Bottom of the lowest band, from local energies, in a tetragonal lattice with space group P4₂/n

A particle in the infinite continuum has H = −∇² + V, where

V = 4 C₁ + 2 C₂
C₁ = cos x cos y cos z
C₂ = sin(2x − y) sin z − sin(x + 2y) sin z

The coordinates are the phases bᵢ·r of the cell's reciprocal basis, so ∇² = ∂x² + ∂y² + 0.75∂z², with energies in units of ħ²b₁²/2m. Reciprocal vectors G = (h, j, l) have integer entries, and |G|² = h² + j² + 0.75l². Bound the least energy E₀, which is measured from V's mean.

Bounds and percentage ranges are rounded outwards (lower limits down, upper ones up). Percentages come from the printed numbers.

Term by term V ≥ −(4×1 + 2×2) = −8, and subdividing the cell proves V ≥ v = −4.74. To improve on E₀ ≥ −4.74, write H = (∇ + ∇S)†·(∇ + ∇S) + ε, with S real and periodic. Here ε = V + ∇²S − |∇S|² is the local energy of exp(−S). The first term is nonnegative and annihilates exp(−S), so min ε ≤ E₀ ≤ max ε (Barta).

Build S from C₁ and C₂. Each symmetrized wave C below has −∇²C = tC, so its coefficient in ∇Cᵢ·∇Cⱼ is that in CᵢCⱼ times (tᵢ + tⱼ − t)/2.

wave | t | size at most
C₁ | 2.75 | 1
C₂ | 5.75 | 2
C₃ = cos 2z | 3 | 1
C₄ = cos 2x + cos 2y | 4 | 2
C₅ = sin x sin 2z − sin y sin 2z | 4 | 2
C₆ = cos 2x cos 2z + cos 2y cos 2z | 7 | 2
C₇ = cos 2x cos 2y | 8 | 1
C₈ = sin(2x + y) sin 2z − sin(x − 2y) sin 2z | 8 | 2
C₉ = cos(3x + y) − cos(x − 3y) | 10 | 2
C₁₀ = cos 2x cos 2y cos 2z | 11 | 1
C₁₁ = sin 3x sin 2z − sin 3y sin 2z | 12 | 2
C₁₂ = cos(3x + y) cos 2z − cos(x − 3y) cos 2z | 13 | 2
C₁₃ = sin(3x − 2y) sin 2z − sin(2x + 3y) sin 2z | 16 | 2
C₁₄ = cos(4x − 2y) + cos(2x + 4y) | 20 | 2
C₁₅ = cos(4x − 2y) cos 2z + cos(2x + 4y) cos 2z | 23 | 2

C₁² = 1/8 + (1/8) C₃ + (1/8) C₄ + (1/8) C₆ + (1/8) C₇ + (1/8) C₁₀, so |∇C₁|² = 11/32 + (5/32) C₃ + (3/32) C₄ − (3/32) C₆ − (5/32) C₇ − (11/32) C₁₀
C₁C₂ = (1/8) C₅ − (1/8) C₈ + (1/8) C₁₁ + (1/8) C₁₃, so ∇C₁·∇C₂ = (9/32) C₅ − (1/32) C₈ − (7/32) C₁₁ − (15/32) C₁₃
C₂² = 1/2 − (1/2) C₃ + (1/2) C₉ − (1/2) C₁₂ − (1/4) C₁₄ + (1/4) C₁₅, so |∇C₂|² = 23/8 − (17/8) C₃ + (3/8) C₉ + (3/8) C₁₂ + (17/16) C₁₄ − (23/16) C₁₅

For S = s₁C₁ + s₂C₂, ε has mean −0.34375 s₁² − 2.875 s₂², and its terms include C₁ times 4 − 2.75 s₁ and C₂ times 2 − 5.75 s₂.

The coefficients 16/11 and 8/23 would make ∇²S cancel V. Tuned for a term-by-term estimate, S = 0.64 C₁ + 0.34 C₂ gives
ε = −0.47315 + 2.24 C₁ + 0.045 C₂ + 0.18165 C₃ − 0.0384 C₄ − 0.1224 C₅ + 0.0384 C₆ + 0.064 C₇ + 0.0136 C₈ − 0.04335 C₉ + 0.1408 C₁₀ + 0.0952 C₁₁ − 0.04335 C₁₂ + 0.204 C₁₃ − 0.122825 C₁₄ + 0.166175 C₁₅.
The waves add up to at most 4.492 in size, so E₀ ≥ −4.97, which is no better than v.

Tuned for the true minimum, S = 0.92 C₁ + 0.26 C₂ gives
ε = −0.4853 + 1.47 C₁ + 0.505 C₂ + 0.0114 C₃ − 0.07935 C₄ − 0.13455 C₅ + 0.07935 C₆ + 0.13225 C₇ + 0.01495 C₈ − 0.02535 C₉ + 0.29095 C₁₀ + 0.10465 C₁₁ − 0.02535 C₁₂ + 0.22425 C₁₃ − 0.071825 C₁₄ + 0.097175 C₁₅.
Subdivision proves −1.75 ≤ ε ≤ 1.5 everywhere.

Since min ε is concave in S, it can be maximized numerically, and then proved by subdivision. The listed waves join S in order of their terms' sizes in the last ε above. The shortfall is measured from the upper end of −1.024 ≤ E₀ ≤ −1.023, which Ritz's method and a Schur complement give in 451 fully symmetric functions (the ground state is positive, so it has that symmetry).

waves in S | rounded coefficients of C₁, C₂ | E₀ ≥ | relative shortfall | time
C₁ and C₂ | 0.92, 0.26 | −1.74 | 70% | 0.2 s
+ C₁₀, C₁₃ | 1.0, 0.31 | −1.58 | 54% | 0.7 s
+ C₅, C₁₁, C₁₅ | 1.2, 0.31 | −1.36 | 33% | 3.2 s
+ C₃, C₄, C₆, C₇, C₈, C₉, C₁₂, C₁₄ | 1.2, 0.31 | −1.24 | 21% | 0.7 s
+ 15 more from the previous row's ε | 1.3, 0.32 | −1.16 | 13% | 1.3 s

The dual of the first row minimizes the energy over densities subject only to the uncertainty relation ⟨−∇²⟩ ≥ (121/64) ⟨C₁⟩²/⟨11/32 + (5/32) C₃ + (3/32) C₄ − (3/32) C₆ − (5/32) C₇ − (11/32) C₁₀⟩ and those for other mixtures of C₁ and C₂. These means are uncertified:

mean of | relaxed density | ground state
C₁ | −0.41 | −0.35
C₂ | −0.48 | −0.27
−∇² | 0.89 | 0.91

Second-order perturbation theory gives −4²×(1/8)/2.75 − 2²×(1/2)/5.75 ≈ −1.075, which is provably too low, by 4.9% to 5.1% of |E₀|.